The spin of five strongly repelling electrons on a seven-site cluster with 10 bonds

The seven sites have one orbital each, and the 10 bonds are 1–2–3–4–5–6, 1–3, 1–5, 2–5, 3–6 and 5–7. The Hamiltonian is H = −t Σ hᵢⱼ + U Σ nᵢ↑nᵢ↓, where hᵢⱼ = Σσ (c†ᵢσ cⱼσ + h.c.) hops along a bond. Here t = −1, so energies are in units of |t|.

This finite Hubbard model holds five electrons, and E(S) is its lowest energy with total spin S. Which spin does the ground state have at large U, and from which U on can that be proved?

Each U that suffices for the proof is rounded up, as are bounds marked ≤. Ratios come from the printed numbers.

The one-electron levels are −2.73205, −1, −0.67513, 0, 0.46081, 0.73205 and 3.21432. The fully polarized state fills the lowest five, for an energy of −3.9464 at any U. Let T be the hopping, P project on states with no doubly occupied site, and Q = 1 − P. At U = ∞ only PTP is left.

S | multiplets in P | in Q | lowest of T | lowest of PTP
1/2 | 105 | 385 | −8.1392 | −4.5213
3/2 | 84 | 140 | −7.1392 | −4.3862
5/2 | 21 | 0 | −3.9464 | −3.9464

The doublet wins at U = ∞, and since that state feels no repulsion, its energy E* ≈ −4.5213 is an upper bound at every U. For another spin, let γ be the height of PTP above E*, and κ the depth of T below E*, so that Q(H − E*)Q ≥ U − κ. With B = QTP, the Schur complement shows that this spin lies above E* once U > κ + ‖B(PTP − E*)⁻¹B†‖, and more crudely once U > κ + ‖B‖²/γ. For S = 3/2 the crude value is about 2.6179 + 15.81/0.1351. Keeping all of QHQ gives the exact U at which the spin passes E*. Each value is rounded up and verified (0.03 s in all), and covers every larger U. S = 5/2 has no states in Q, and stays above E*.

S | κ | γ | ‖B‖² | U that suffices: crude | with the resolvent | with all of QHQ
3/2 | 2.6179 | 0.1351 | 15.81 | 120 | 53.5 | 48.9

So the ground state is a doublet for every U ≥ 48.9. The crude test asks for 2.5 times that, and the resolvent for 1.09 times. The doublet's own energy is lower at finite U, and an upper bound found at one U holds for all smaller U. Using it in place of E* extends the proof a step at a time.

from U | E(1/2) ≤ | first other spin to reach it | proved down to U
48.9 | −4.6735 | 3/2 | 22.8
22.8 | −4.8363 | 3/2 | 14.3
14.3 | −5.0025 | 3/2 | 10.2
10.2 | −5.1643 | 3/2 | 7.78
7.78 | −5.3206 | 3/2 | 6.23
6.23 | −5.4649 | 3/2 | 5.17
5.17 | −5.5949 | 3/2 | 4.4
4.4 | −5.7117 | 3/2 | 3.82

Together these prove S = 1/2 for all U ≥ 3.82, where we stop. Uncertified values of E(S) − E*, for the spins that depend on U, are:

U | S = 1/2 | S = 3/2
1 | −2.706 | −2.108
2 | −1.975 | −1.703
5 | −1.098 | −0.969
10 | −0.654 | −0.489
20 | −0.356 | −0.190
50 | −0.149 | 0.003
100 | −0.076 | 0.069

Other electron numbers N < 7 go the same way. Near ties at U = ∞ are left undecided.

N | E* | other S | κ | γ | ‖B‖² | U with the resolvent | with all of QHQ
2 | −4.3299 (S = 0) | 1 | −0.5979 | 0.5979 | 0.00 | 0 | 0
3 | −5.0296 (S = 1/2) | 3/2 | −0.6224 | 0.6224 | 0.00 | 0 | 0
4 | −5.0330 (S = 1) | 0 | 2.4311 | 0.0317 | 20.22 | 233 | 227
4 | the same | 2 | −0.6258 | 0.6258 | 0.00 | 0 | 0
6 | −3.214 (S = 2 or 3, within 0.01) | – | – | – | – | – | –